A Robin wall in a linear-plus-quartic potential

(a) A particle on x > 0, with ψ′(0) = −(1/4)ψ(0), has H = −d²/dx² + V with V = x⁴/4 + 4x (ħ²/2m = 1). Enclose its lowest energy E₀.
(b) As in (a), with V = 9x⁴ + 4x.

Bounds are rounded outwards (lower ones down, upper ones up). Gaps and percentages come from the rounded numbers as printed.

(a) The energy is ∫(ψ′² + Vψ²) − (1/4)ψ(0)². Completing the square with any W gives ∫((ψ′ + Wψ)² + Uψ²), with U = V + W′ − W², plus a boundary term. The boundary term is (W(0) − 1/4)ψ(0)², so W(0) = 1/4 gives E₀ ≥ inf U.

For W = 1/4, U = x⁴/4 + 4x − 1/16, and
  U + 1/16 = x⁴/4 + 4x ≥ 0
so E₀ ≥ −1/16 > −0.063.

With W = 1/4 + ax, inf U is largest near a = 1.61. For W = 1/4 + 8x/5, U = x⁴/4 + 4x + 8/5 − (64x²/25 + 4x/5 + 1/16), and
  U − 123/80 = x⁴/4 − 64x²/25 + 16x/5 = (1/4)x²(x − 2)² + x(x − 89/50)² + 79x/2500 ≥ 0
so E₀ ≥ 123/80 > 1.537.

With W = 1/4 + ax + bx², inf U is largest near a = 2.07 and b = −0.500. For W = 1/4 + 41x/20 − x²/2, U = x⁴/4 + 4x + 41/20 − x − (x⁴/4 − 41x³/20 + 1581x²/400 + 41x/40 + 1/16), and
  U − 79/40 = 41x³/20 − 1581x²/400 + 79x/40 + 1/80 = (41/20)x(x − 1)² + (9/80)(x − 1/3)² + 7x²/200 ≥ 0
so E₀ ≥ 79/40 = 1.975.

Upper bound. In this form of the energy a trial state needs no condition at 0. Take ψ = (1 + 5x/2)φ with φ = e^(−5x/2), so that ψ′/φ = −25x/4. Averaging over the normalized φ², ⟨xⁿ⁺¹⟩/⟨xⁿ⟩ = (n + 1)/5, so ⟨x⟩ = 1/5, ⟨x²⟩ = 2/25, ⟨x³⟩ = 6/125, ⟨x⁴⟩ = 24/625, ⟨x⁵⟩ = 24/625 and ⟨x⁶⟩ = 144/3125. Then
  norm = ⟨25x²/4 + 5x + 1⟩ = 1/2 + 1 + 1 = 5/2
  kinetic = ⟨625x²/16⟩ = 25/8
  potential = ⟨25x⁶/16 + 5x⁵/4 + x⁴/4 + 25x³ + 20x² + 4x⟩ = 9/125 + 6/125 + 6/625 + 6/5 + 8/5 + 4/5 = 2331/625
Also ψ(0)²/∫φ² = 5, so E₀ ≤ (25/8 + 2331/625 − 5/4)/(5/2) = 28023/12500 < 2.242.

So 1.975 ≤ E₀ ≤ 2.242, a gap of 12% of the height above the sum of min V and the bare contact level (2.26). Numerically (uncertified) E₀ ≈ 2.1999. On the same scale the lower bounds −0.063, 1.537 and 1.975 miss it by 100%, 29% and 10%, and the upper by 1.9%.

(b) The boundary term is (W(0) − 1/4)ψ(0)², so W(0) = 1/4 gives E₀ ≥ inf U.

For W = 1/4, U = 9x⁴ + 4x − 1/16, and
  U + 1/8 = 9x⁴ + 4x + 1/16 ≥ 0
so E₀ ≥ −1/8 > −0.13.

With W = 1/4 + ax, inf U is largest near a = 2.74. For W = 1/4 + 27x/10, U = 9x⁴ + 4x + 27/10 − (729x²/100 + 27x/20 + 1/16), and
  U − 211/80 = 9x⁴ − 729x²/100 + 53x/20 = 9x²(x − 1/2)² + 9x(x − 53/100)² + 1219x/10000 ≥ 0
so E₀ ≥ 211/80 > 2.63.

Upper bound. Take ψ = (1 + 3x)φ with φ = e^(−3x), so that ψ′/φ = −9x. Averaging over the normalized φ², ⟨xⁿ⁺¹⟩/⟨xⁿ⟩ = (n + 1)/6, so ⟨x⟩ = 1/6, ⟨x²⟩ = 1/18, ⟨x³⟩ = 1/36, ⟨x⁴⟩ = 1/54, ⟨x⁵⟩ = 5/324 and ⟨x⁶⟩ = 5/324. Then
  norm = ⟨9x² + 6x + 1⟩ = 1/2 + 1 + 1 = 5/2
  kinetic = ⟨81x²⟩ = 9/2
  potential = ⟨81x⁶ + 54x⁵ + 9x⁴ + 36x³ + 24x² + 4x⟩ = 5/4 + 5/6 + 1/6 + 1 + 4/3 + 2/3 = 21/4
Also ψ(0)²/∫φ² = 6, so E₀ ≤ (9/2 + 21/4 − 3/2)/(5/2) = 33/10 = 3.3.

So 2.63 ≤ E₀ ≤ 3.30, a gap of 22% of the height above the sum of min V and the bare contact level (3.02). Numerically (uncertified) E₀ ≈ 2.954. On the same scale the lower bounds −0.13 and 2.63 miss it by 102% and 11%, and the upper by 11%.